Completing the square for a three-term power-law potential in five dimensions

(a) A particle in five dimensions has H = −∇² + V with V = r⁴/4 + r/2 − 1/r (ħ²/2m = 1). E₀ is its lowest energy. Bound E₀ from below by factorizing H, and from above by a trial state.
(b) As in (a), with V = r⁴/4 + r/2 − 6/r.
(c) As in (a), with V = r⁴/4 + r/2 − 10/r.

Bounds are rounded outwards (lower ones down, upper ones up). Gaps, and the percentages by which bounds miss, come from the rounded numbers as printed.

(a) The ground state has no node, so work among radial states. Here ∇²ψ = ψ″ + 4ψ′/r, with weight r⁴.

For real W(r), integrating ‖ψ′ + Wψ‖² by parts gives H = A†A + U, with A = d/dr + W and U = V + div W − W², where div W = W′ + 4W/r (it is enough to treat ψ that vanish near r = 0). As A†A ≥ 0, E₀ ≥ inf U, and a number lies under U if the difference can be written with no negative term.

With W = a, U = r⁴/4 + r/2 − a² + (4a − 1)/r, and inf U is largest near a = 1.51. For W = 3/2,
  div W = 6/r and W² = 9/4
  U = r⁴/4 + r/2 − 9/4 + 5/r
  r(U − 23/8) = r⁵/4 + r²/2 − 41r/8 + 5 = (r − 4/3)²(r³/4 + 2r²/3 + 4r/3 + 45/16) + 25r²/432 + r/216 ≥ 0
so E₀ ≥ 23/8 = 2.875.

With W = br² + a, U = (1/4 − b²)r⁴ − 2abr² + (6b + 1/2)r − a² + (4a − 1)/r, and inf U is largest near a = 0.825 and b = 0.486. For W = 12r²/25 + 21/25,
  div W = 72r/25 + 84/(25r) and W² = 144r⁴/625 + 504r²/625 + 441/625
  U = 49r⁴/2500 − 504r²/625 + 169r/50 − 441/625 + 59/(25r)
  r(U − 209/50) = 49r⁵/2500 − 504r³/625 + 169r²/50 − 6107r/1250 + 59/25 = (r − 5/4)²[(r − 3)²(49r/2500 + 833/5000) + 4347r/40000 + 11/1000] + 269r²/40000 + 4381r/640000 ≥ 0
so E₀ ≥ 209/50 = 4.18.

Upper bound. The mean energy of any trial state is at least E₀. The state ψ = e^(−a²r²/2) has ⟨rⁿ⁺²⟩/⟨rⁿ⟩ = (n + 5)/(2a²) and ⟨r⟩ = 8/(3√π·a), and kinetic energy 5a²/2. So ⟨H⟩ = 5a²/2 + 35/(16a⁴) + 4/(3√π·a) − 4a/(3√π), which has a minimum near a = 1.15, and a = 7/6 gives E₀ ≤ 245/72 + 405/343 + 8/(7√π) − 14/(9√π) < 4.351.

So 4.180 ≤ E₀ ≤ 4.351, a gap of 5.2% of the kinetic energy (3.27). Numerically (uncertified) E₀ ≈ 4.3318. On the same scale the lower bounds 2.875 and 4.180 miss it by 45% and 4.6%, and the upper by 0.59%. In the numerical state, and for the last W, ⟨A†A⟩ makes up 5% of E₀ − 209/50 and ⟨U − 209/50⟩ the other 95%.

(b) With W = a, U = r⁴/4 + r/2 − a² + (4a − 6)/r, and inf U is largest near a = 1.93. For W = 2,
  div W = 8/r and W² = 4
  U = r⁴/4 + r/2 − 4 + 2/r
  r(U + 4/3) = r⁵/4 + r²/2 − 8r/3 + 2 = (r − 1)²(r³/4 + r²/2 + 3r/4 + 47/48) + (25/48)(r − 7/5)² ≥ 0
so E₀ ≥ −4/3 > −1.34.

Upper bound. The state ψ = e^(−a²r²/2) has ⟨rⁿ⁺²⟩/⟨rⁿ⟩ = (n + 5)/(2a²) and ⟨r⟩ = 8/(3√π·a), and kinetic energy 5a²/2. So ⟨H⟩ = 5a²/2 + 35/(16a⁴) + 4/(3√π·a) − 8a/√π, which has a minimum near a = 1.36, and a = 4/3 gives E₀ ≤ 40/9 + 2835/4096 + 1/√π − 32/(3√π) < −0.31.

So −1.34 ≤ E₀ ≤ −0.31, a gap of 21% of the kinetic energy (4.85). Numerically (uncertified) E₀ ≈ −0.445. On the same scale the lower bound misses it by 18%, and the upper by 2.8%. In the numerical state, ⟨A†A⟩ makes up 20% of E₀ + 4/3 and ⟨U + 4/3⟩ the other 80%.

(c) With W = a, U = r⁴/4 + r/2 − a² + (4a − 10)/r, and inf U is largest near a = 2.63. For W = 8/3,
  div W = 32/(3r) and W² = 64/9
  U = r⁴/4 + r/2 − 64/9 + 2/(3r)
  r(U + 29/5) = r⁵/4 + r²/2 − 59r/45 + 2/3 = (r − 4/5)²(r³/4 + 2r²/5 + 12r/25 + 253/250) + r/1125 + 178/9375 ≥ 0
so E₀ ≥ −29/5 = −5.8.

Upper bound. The state ψ = e^(−ar) has ⟨rⁿ⁺¹⟩/⟨rⁿ⟩ = (n + 5)/(2a), and kinetic energy a². So ⟨H⟩ = a² + 105/(4a⁴) + 5/(4a) − 5a, which has a minimum near a = 2.85, and a = 3 gives E₀ ≤ 9 + 35/108 + 5/12 − 15 = −142/27 < −5.25.

A more flexible state does better. Take ψ = (1 − 7r/20)φ with φ = e^(−9r/4), so that ψ′/φ = 63r/80 − 13/5. Averaging over the normalized φ², ⟨rⁿ⁺¹⟩/⟨rⁿ⟩ = 2(n + 5)/9, so ⟨1/r⟩ = 9/8, ⟨r⟩ = 10/9, ⟨r²⟩ = 40/27, ⟨r³⟩ = 560/243, ⟨r⁴⟩ = 8960/2187, ⟨r⁵⟩ = 17920/2187 and ⟨r⁶⟩ = 358400/19683. Then
  norm = ⟨49r²/400 − 7r/10 + 1⟩ = 49/270 − 7/9 + 1 = 109/270
  kinetic = ⟨3969r²/6400 − 819r/200 + 169/25⟩ = 147/160 − 91/20 + 169/25 = 2503/800
  potential = ⟨49r⁶/1600 − 7r⁵/40 + r⁴/4 + 49r³/800 − 7r²/20 − 29r/40 + 7 − 10/r⟩ = 10976/19683 − 3136/2187 + 2240/2187 + 343/2430 − 14/27 − 29/36 + 7 − 45/4 = −520121/98415
and E₀ ≤ (2503/800 − 520121/98415)/(109/270) < −5.34.

So −5.80 ≤ E₀ ≤ −5.34, a gap of 5.9% of the kinetic energy (7.84). Numerically (uncertified) E₀ ≈ −5.365. On the same scale the lower bound misses it by 5.5%, and the upper bounds −5.25 and −5.34 by 1.5% and 0.32%. In the numerical state, ⟨A†A⟩ makes up 14% of E₀ + 29/5 and ⟨U + 29/5⟩ the other 86%.